The vertical singlet–triplet gap of H₂CSe, by partitioning

H₂CSe is planar (yz), with C–Se in that order along the twofold axis z. It has C–H = 1.10 Å, C–Se = 1.75 Å and ∠HCSe = 122°. Ĥ is the Coulomb Hamiltonian of 10 electrons (32 more are frozen) in 9 orbitals: 10a₁² 4b₂² 11a₁² 4b₁² 5b₂² of Hartree–Fock (RHF) in cc-pVDZ, and the 4 virtual combinations closest to the STO-3G space. Its rounded integrals define a finite-basis problem, not the continuum one. Energies are in mEh, with totals counted from E(RHF) = −2438.802 Eh. The Fock levels are 10a₁ −795 (44% on Se), 4b₂ −629 (53% on C), 11a₁ −509 (61% on Se), 4b₁ −385 (61% on Se), 5b₂ −327 (94% on Se), 5b₁ 117 (61% on C), 12a₁ 407 (50% on Se), 13a₁ 595 (49% on H) and 6b₂ 616 (52% on H). Percentages are uncertified weights of orbitals on sets of like atoms and, below, of vectors in excitations i → a of the RHF determinant (only the largest are listed). The active orbitals are then relaxed to minimize the mean energy of the two states below (CASSCF), and keep their names.

Bound G = E(triplet) − E(singlet) between the lowest states of each spin in these orbitals (labels in C₂v), from growing sets of perturbatively selected configurations. Bounds are rounded outwards. Widths are taken from the printed bounds; other table entries, intermediate steps and diagnostics use unrounded values.

As an exception, the bounds on G come from the printed bounds on the two energies. The Ritz bound U is rounded up.

Each set starts from the heaviest configuration in its spin's lowest state, as found by an untimed diagonalization. The kept configurations give a Ritz bound U, with residual r. Replacing Ĥ's block among the others by anything smaller gives a lower bound, as a small Schur complement. Two choices are a flat floor q, and a scaled diagonal U + κ(D − U), with D each configuration's mean energy. The best q and κ are found from that whole block, and proved by Cholesky factorizations. For small r, the scaled bound is usually about U − e₂/κ, where e₂ = Σr²/(D − U) is the second-order correction.

The singlet (1408 ¹A₁ states) starts from RHF's occupations. Its largest second-order terms are 33.0 (4b₁² → 5b₁²), 23.0 (11a₁ 4b₁ → 5b₁ 12a₁) and 7.43 (4b₂² → 6b₂²). With a residual norm of 343.60 and q = 173, the flat bound is 87.93 − √(85.07² + 343.60²) ≈ −266.1.
kept | ms | U | ‖r‖ | q | flat bound | e₂ | κ | scaled bound | state that limits κ
1 | 740 | 2.9 | 344 | 173 | −266.1 | 115 | 0.40 | −181.8 | 48% 4b₁ → 5b₁
7 | 630 | −43.9 | 263 | 180 | −218.7 | 41.1 | 0.45 | −126.1 | 43% 5b₂² → 5b₁²
25 | 660 | −71.3 | 157 | 211 | −155.7 | 13.6 | 0.49 | −99.3 | 66% 5b₂² → 5b₁²
91 | 590 | −82.7 | 83.9 | 370 | −102.7 | 2.91 | 0.58 | −88.3 | 20% 4b₁ 5b₂² → 5b₁ 6b₂²
257 | 600 | −85.28 | 35.0 | 860 | −86.72 | 0.421 | 0.61 | −86.02 | 11% 11a₁ 4b₁ 5b₂² → 5b₁ 13a₁ 6b₂²
634 | 1200 | −85.675 | 11.6 | 1063 | −85.803 | 0.0397 | 0.62 | −85.744 | 9.9% 11a₁ 4b₁ 5b₂² → 5b₁ 13a₁ 6b₂²
With 257 kept, the scaled bound is 0.30 under the uncertified −85.717, and the flat one 1.0. Plain U − e₂ is no bound: with 7 kept it gives −85.0, above that −85.717.

The triplet (1892 ³A₂ states) starts from 5b₂ → 5b₁. Its largest second-order terms are 34.8 (4b₁ 5b₂ → 5b₁²), 13.7 (11a₁ 5b₂ → 5b₁ 12a₁) and 11.6 (11a₁ 4b₁ 5b₂ → 5b₁² 12a₁). With a residual norm of 338.66 and q = 189, the flat bound is 129.80 − √(59.20² + 338.66²) ≈ −214.0.
kept | ms | U | ‖r‖ | q | flat bound | e₂ | κ | scaled bound | state that limits κ
1 | 1600 | 70.7 | 339 | 189 | −214.0 | 125 | 0.36 | −122.0 | 74% 4b₁ 5b₂ → 5b₁²
8 | 1600 | 32.2 | 277 | 252 | −160.0 | 49.4 | 0.50 | −57.7 | 30% 4b₂ → 5b₁
35 | 1500 | 8.9 | 205 | 266 | −110.0 | 24.8 | 0.55 | −34.8 | 27% 5b₂² → 5b₁ 6b₂
113 | 1300 | −8.6 | 127 | 281 | −76.5 | 7.53 | 0.57 | −22.8 | 37% 5b₂² → 5b₁ 6b₂
336 | 1700 | −15.3 | 55.9 | 566 | −21.7 | 1.12 | 0.65 | −17.2 | 13% 11a₁² 4b₁ 5b₂² → 5b₁² 12a₁ 13a₁ 6b₂
852 | 2500 | −16.460 | 13.0 | 741 | −16.708 | 0.0519 | 0.67 | −16.542 | 13% 11a₁ 4b₁ 5b₂² → 12a₁ 13a₁² 6b₂
With 336 kept, the scaled bound is 0.69 under the uncertified −16.514, and the flat one 5.2. Plain U − e₂ is no bound: with 35 kept it gives −15.9, above that −16.514. Ignoring the signs outside the kept 336, as Gershgorin's discs do, would cut κ from 0.65 to −0.15.

Factorizations show that no other symmetry of either spin in this space falls below its bound. Row by row, with the better lower bound, G lies in [−124.9, 252.5], [−13.8, 158.3], [36.5, 108.2], [59.9, 79.7], [68.08, 70.72] and [69.133, 69.284]. The last is [1.8812, 1.8854] eV, with a width of 0.22% of the uncertified |G| = 69.20 mEh. In this space the singlet is lower, as row 3 is the first to show.

Varying C–Se, with new orbitals and about 45% kept:
C–Se | singlet | energy | triplet | energy | G
1.50 Å | ¹A₁, 94% RHF's occupations | [−14.084, −14.004] | ³A₂, 94% 5b₂ → 5b₁ | [74.16, 74.30] | [88.164, 88.384]
1.75 Å | ¹A₁, 91% RHF's occupations | [−85.744, −85.675] | ³A₂, 90% 5b₂ → 5b₁ | [−16.542, −16.460] | [69.133, 69.284]
2.00 Å | ¹A₁, 85% RHF's occupations | [−62.472, −62.432] | ³A₂, 86% 5b₂ → 5b₁ | [−13.980, −13.924] | [48.452, 48.548]
2.40 Å | ¹A₁, 46% RHF's occupations | [6.119, 6.134] | ³A₂, 72% 5b₂ → 5b₁ | [29.764, 29.774] | [23.630, 23.655]
2.80 Å | ¹A₁, 50% 11a₁ 4b₁ → 12a₁ 5b₁ | [50.891, 50.894] | ³A₁, 57% 11a₁ 4b₁ → 12a₁ 5b₁ | [61.825, 61.827] | [10.931, 10.936]

So G falls at each step from 1.50 Å to 2.80 Å.